Ground-state phase diagram of the lattice gas on the triangular bilayer

The infinite triangular bilayer consists of the integer points (x, y, z) with z = 0 or 1, with metric R² = x² + xy + y² + z². Each site has an occupation n = 0 or 1, and H = Σ V nᵢnⱼ + Σ W nᵢnⱼnₖ − Σ μ nᵢ, counting each pair once, with couplings labelled by symmetry class. W acts on every image of the right triangle (0,0,0), (1,0,0), (0,0,1) (6 per site).

class | R² | example | pairs per site
1 | 1 | (0,0,0) to (1,0,0), Δz = 0 | 3
1′ | 1 | (0,0,0) to (0,0,1), Δz = ±1 | 1/2

Bound the ground-state energy per site, E₀, for all real V₁, V₁′, W and μ.

With spatial averages θ = ⟨n⟩, P = ⟨nᵢnⱼ⟩ and T = ⟨nᵢnⱼnₖ⟩, the energy per site is E = −μθ + 3V₁P₁ + (1/2)V₁′P₁′ + 6WT. An inequality that holds in every state of a small cluster can be averaged over all the cluster's symmetry images. That makes it a linear constraint on these moments in any configuration, periodic or not. Below, a, b, c, … are the values on a cluster's sites, in order, and brackets give the classes of their pairs.

On the pair a (0,0,0), b (0,0,1) [in class 1′], L₁ = ⟨(1−a)(1−b)⟩ = 1 − 2θ + P₁′ ≥ 0.
On (0,0,0), (1,0,0) [in class 1], L₂ = ⟨(1−a)(1−b)⟩ = 1 − 2θ + P₁ ≥ 0.
On the right triangle a (0,0,0), b (1,0,0), c (0,0,1) [ac in class 1′; abc in T], L₃ = ⟨ac(1−b)⟩ = P₁′ − T ≥ 0.
On (0,0,0), (1,0,0), (0,0,1) [ab in class 1; abc in T], L₄ = ⟨ab(1−c)⟩ = P₁ − T ≥ 0.
On (0,0,0), (1,0,0), (0,0,1) [ab in class 1; ac in 1′; abc in T], L₅ = ⟨a(1−b)(1−c)⟩ = θ − P₁ − P₁′ + T ≥ 0.
On (0,0,0), (1,0,0), (0,1,0) [all pairs in class 1], the integer N = a+b+c has ⟨N⟩ = 3θ and ⟨N²⟩ = 3θ + 6P₁, so (N−1)(N−2) ≥ 0 gives L₆ = 1 − 3θ + 3P₁ ≥ 0.
On the tetrahedron a (0,0,0), b (1,0,0), c (0,1,0), d (0,0,1) [ab, ac, bc in 1; ad in 1′; abd, acd in T], L₇ = ⟨abc(1−d) + ad(1−b)(1−c) + (1−a)(1−b)(1−c)⟩ = 1 − 3θ + 3P₁ + P₁′ − 2T ≥ 0.
On a (0,0,0), b (1,0,0), c (0,1,0), d (0,0,1), e (1,0,1), f (0,1,1), add these lines, whose means follow the arrows:
  −(a + b + c + d + e + f) → −6θ
  −(ad + be + cf) → −3P₁′
  abd + abe + acd + acf + ade + adf + bce + bcf + bde + bef + cdf + cef → 12T
Over 2⁶ states the least sum is −3, so L₈ = 1 − 2θ − P₁′ + 4T ≥ 0.
On the sites of L₈, add:
  −(a + b + c + d + e + f) → −6θ
  −2(ad + be + cf) → −6P₁′
  abd + abe + acd + acf + ade + adf + bce + bcf + bde + bef + cdf + cef → 12T
Over 2⁶ states the least sum is −4, so L₉ = 2 − 3θ − 3P₁′ + 6T ≥ 0.
On the sites of L₈, add:
  −2(a + b + c + d + e + f) → −12θ
  −2(ad + be + cf) → −6P₁′
  abd + abe + acd + acf + ade + adf + bce + bcf + bde + bef + cdf + cef → 12T
Over 2⁶ states the least sum is −8, so L₁₀ = 4 − 6θ − 3P₁′ + 6T ≥ 0.

These, with the obvious T ≥ 0, enclose a polytope with 10 vertices. As E is linear, its least value at a vertex bounds E₀ from below.

vertex | k with Lₖ = 0 | θ | P₁ | P₁′ | T | E
I | 1, 2, 3, 4, 5, 7 | 1 | 1 | 1 | 1 | (6V₁ + V₁′ + 12W − 2μ)/2
II | 1, 3, 5, 8 | 1/2 | 1/2 | 0 | 0 | (3V₁ − μ)/2
III | 3, 4, 5 | 0 | 0 | 0 | 0 | 0
IV | 1, 3, 6, 7, 8 | 1/2 | 1/6 | 0 | 0 | (V₁ − μ)/2
V | 1, 5, 8, 9, 10 | 2/3 | 1/2 | 1/3 | 1/6 | (9V₁ + V₁′ + 6W − 4μ)/6
VI | 2, 4, 5, 6, 7, 9, 10 | 2/3 | 1/3 | 2/3 | 1/3 | (3V₁ + V₁′ + 6W − 2μ)/3
VII | 1, 2, 6, 7, 8, 9, 10 | 2/3 | 1/3 | 1/3 | 1/6 | (6V₁ + V₁′ + 6W − 4μ)/6
VIII | 4, 5, 6, 8, 9 | 1/3 | 0 | 1/3 | 0 | (V₁′ − 2μ)/6
IX | 3, 4, 6, 7 | 1/3 | 0 | 0 | 0 | −μ/3
X | 1, 2, 5, 10 | 5/6 | 2/3 | 2/3 | 1/2 | (12V₁ + 2V₁′ + 18W − 5μ)/6

Periodic structures realize these:
I: the full lattice.
II: particles only where z ≡ 1 mod 2 (2-site cell).
III: the empty lattice.
IV: particles only where y + z ≡ 0 mod 2 (4-site cell).
V: vacancies only at (0,0,1), (0,1,1), with periods (1,1,0), (−1,2,0) (6-site cell).
VI: vacancies only where x − y ≡ 0 mod 3 (6-site cell).
VII: vacancies only where x − y − z ≡ 0 mod 3 (6-site cell).
VIII: particles only where x − y ≡ 0 mod 3 (6-site cell).
IX: particles only where x − y + z ≡ 0 mod 3 (6-site cell).
X: vacancies only at (0,0,0), (2,2,0), (1,1,1), with periods (3,0,0), (0,3,0) (18-site cell).

As all 10 are realized, the bound is always exact. A realized vertex is a ground state wherever no adjacent vertex (in brackets) is lower, for example:
VIII: 9V₁ ≥ V₁′ + μ (II), 2μ ≥ V₁′ (III), 3V₁ ≥ V₁′ + μ (IV), 9V₁ + 6W ≥ 2μ (V), 6V₁ + V₁′ + 12W ≥ 2μ (VI), 3V₁ + 3W ≥ μ (VII), V₁′ ≤ 0 (IX).
IX: 18V₁ + 3V₁′ + 36W ≥ 4μ (I), μ ≥ 0 (III), 3V₁ ≥ μ (IV), 3V₁ + V₁′ + 6W ≥ μ (VI), V₁′ ≥ 0 (VIII).
X: 6V₁ + V₁′ + 18W ≥ μ (I), μ ≥ 3V₁ + V₁′ + 12W (V), μ ≥ 6V₁ + 6W (VI), μ ≥ 6V₁ + V₁′ + 12W (VII).

The last table starts from the box in which each moment has its own range, and admits the Lₖ by cluster size. It counts the region's vertices and those that a structure realizes. The searches whose results were kept took 0.2 s, with candidate clusters and inequalities already listed.

inequalities | vertices | realized | relative volume
none | 16 | 2 | 202
up to 2 sites | 16 | 2 | 135
up to 3 sites | 9 | 7 | 1.19
up to 4 sites | 9 | 8 | 1.12
up to 6 sites | 10 | 10 | 1.00